Freezing one spin at a time: a lower bound for an acyclic C₉H₁₁ anion in the Hubbard model

The neutral parent is C₉H₁₁, with the SMILES [CH2]C(=C)C=CC=C([CH2])[CH2]. Its nine carbons, numbered in that order, have one π orbital each, and the eight bonds are 1–2–3, 4–5–6–7–8, 2–4 and 7–9. The Hamiltonian is H = −t Σ hᵢⱼ + U Σ nᵢ↑nᵢ↓, where hᵢⱼ = Σσ (c†ᵢσ cⱼσ + h.c.) hops along a bond. Here t = 1 and U = 2, so energies are in units of t.

We bound E₀, the lowest energy of this finite lattice model with 10 π electrons, from below using only 9×9 matrices.

Bounds are rounded outwards (lower ones down, upper ones up), unless marked “about”. Gaps and percentages come from the printed numbers.

The Hückel levels are ±2, ±1.732, ±1 and 0 (three times), so 10 free electrons leave an open shell, with four in the three orbitals at 0. Minimizing the one-body part and the interaction separately gives about −7.46. From above, the best determinant found, which breaks spin symmetry with |n↑ − n↓| up to 0.69, gives −4.574 and a Lanczos vector of spin 0 over 15,876 determinants gives E₀ ≤ −4.989, a correlation energy of 0.415.

Every multiplet has a state with five electrons of each spin. Write H = H↑ + H↓, where H↑ has the up spins' one-body terms and half of the interaction. The down electrons don't move in H↑ (a Falicov–Kimball model), so its minimum is found by freezing them on five atoms, raising those by 1, and filling the lowest five levels. H↓ has the same minimum. There are 126 patterns, in 35 symmetry classes, and all were bounded in interval arithmetic in <0.01 s. These are the lowest eight and the highest two. A bond is cut if just one of its ends holds a frozen electron.

frozen on | equivalent patterns | bonds cut | moving electrons there | energy ≥
{1, 2, 3, 5, 7} | 2 | 6 | 1.72 | −2.8413
{2, 4, 5, 6, 7} | 1 | 4 | 1.77 | −2.7660
{1, 2, 4, 5, 7} | 4 | 5 | 1.75 | −2.7233
{1, 3, 4, 5, 7} | 2 | 7 | 1.81 | −2.7226
{1, 2, 3, 4, 7} | 2 | 4 | 1.77 | −2.7199
{1, 2, 4, 6, 7} | 4 | 5 | 1.82 | −2.7066
{1, 3, 5, 6, 7} | 2 | 5 | 1.83 | −2.6979
{1, 4, 5, 6, 7} | 4 | 4 | 1.82 | −2.6906
{1, 2, 3, 8, 9} | 2 | 3 | not unique | −2.2037
{1, 3, 4, 8, 9} | 2 | 6 | not unique | −2.1884

With {1, 2, 3, 5, 7} frozen, the filled levels are −1.519, −1.154, −0.414, 0 and 0.246, and the next is 1.000. Before rounding, the filled levels add up to the table's first energy, so E₀ ≥ 2×(−2.8413) = −5.6826. That closes 72% of the distance from −7.46 to the upper bound and leaves 167% of the correlation energy.

Nothing yet makes the frozen and the moving electrons share one density, as the two spins do at Sᶻ = 0 in any multiplet. Adding Σ wᵢ(nᵢ↑ − nᵢ↓) to H↑ and subtracting it from H↓ leaves H unchanged, and keeps the halves mirror images. A moving electron now pays wᵢ and a frozen one −wᵢ. The table gives mean densities per spin and atom for the pattern above, each rounded on its own, and tuned values of w, with w₁ = 0.

equivalent atoms | frozen | moving | trial state | w
1, 3, 8, 9 | 1/2 | 0.57 | 0.54 | 0
2, 7 | 1 | 0.42 | 0.53 | −0.19
4, 6 | 0 | 0.78 | 0.62 | −0.08
5 | 1 | 0.33 | 0.55 | −0.19

lowest patterns now | bonds cut | filled levels' sum ≥ | Σw over the pattern | energy ≥
{1, 3, 4, 7, 8} | 6 | −2.9325 | −0.27 | −2.6625
{1, 3, 4, 5, 7} | 7 | −3.1194 | −0.46 | −2.6594
{1, 2, 3, 4, 7} | 4 | −3.1194 | −0.46 | −2.6594
{1, 2, 4, 6, 8} | 5 | −3.0064 | −0.35 | −2.6564
{1, 3, 4, 6, 7} | 7 | −3.0027 | −0.35 | −2.6527
{1, 3, 6, 7, 8} | 4 | −2.9053 | −0.27 | −2.6353

So E₀ ≥ 2×(−2.6625) = −5.3250, and the gap shrinks by 52%, to 81% of the correlation energy. For other U and electron numbers N the same steps give:

U | N | a lowest pattern at w = 0 | bonds cut | E₀ ≥ | with tuned w | E₀ ≤ (determinant)
−4 | 10 | {1, 3, 4, 6, 7} | 7 | −25.031 | −24.887 | −23.389
0.5 | 10 | {1, 2, 3, 5, 7} | 6 | −8.449 | −8.332 | −8.193
4 | 10 | {1, 2, 3, 5, 7} | 6 | −2.505 | −2.045 | −0.535
8 | 10 | {1, 2, 3, 5, 7} | 6 | 2.814 | 3.149 | 5.016
16 | 10 | {1, 2, 3, 4, 7} | 4 | 11.611 | 11.938 | 13.644
2 | 8 | {1, 3, 4, 6} | 6 | −7.683 | −7.325 | −6.574
2 | 12 | {1, 2, 4, 5, 6, 7} | 3 | −2.549 | −1.747 | −1.263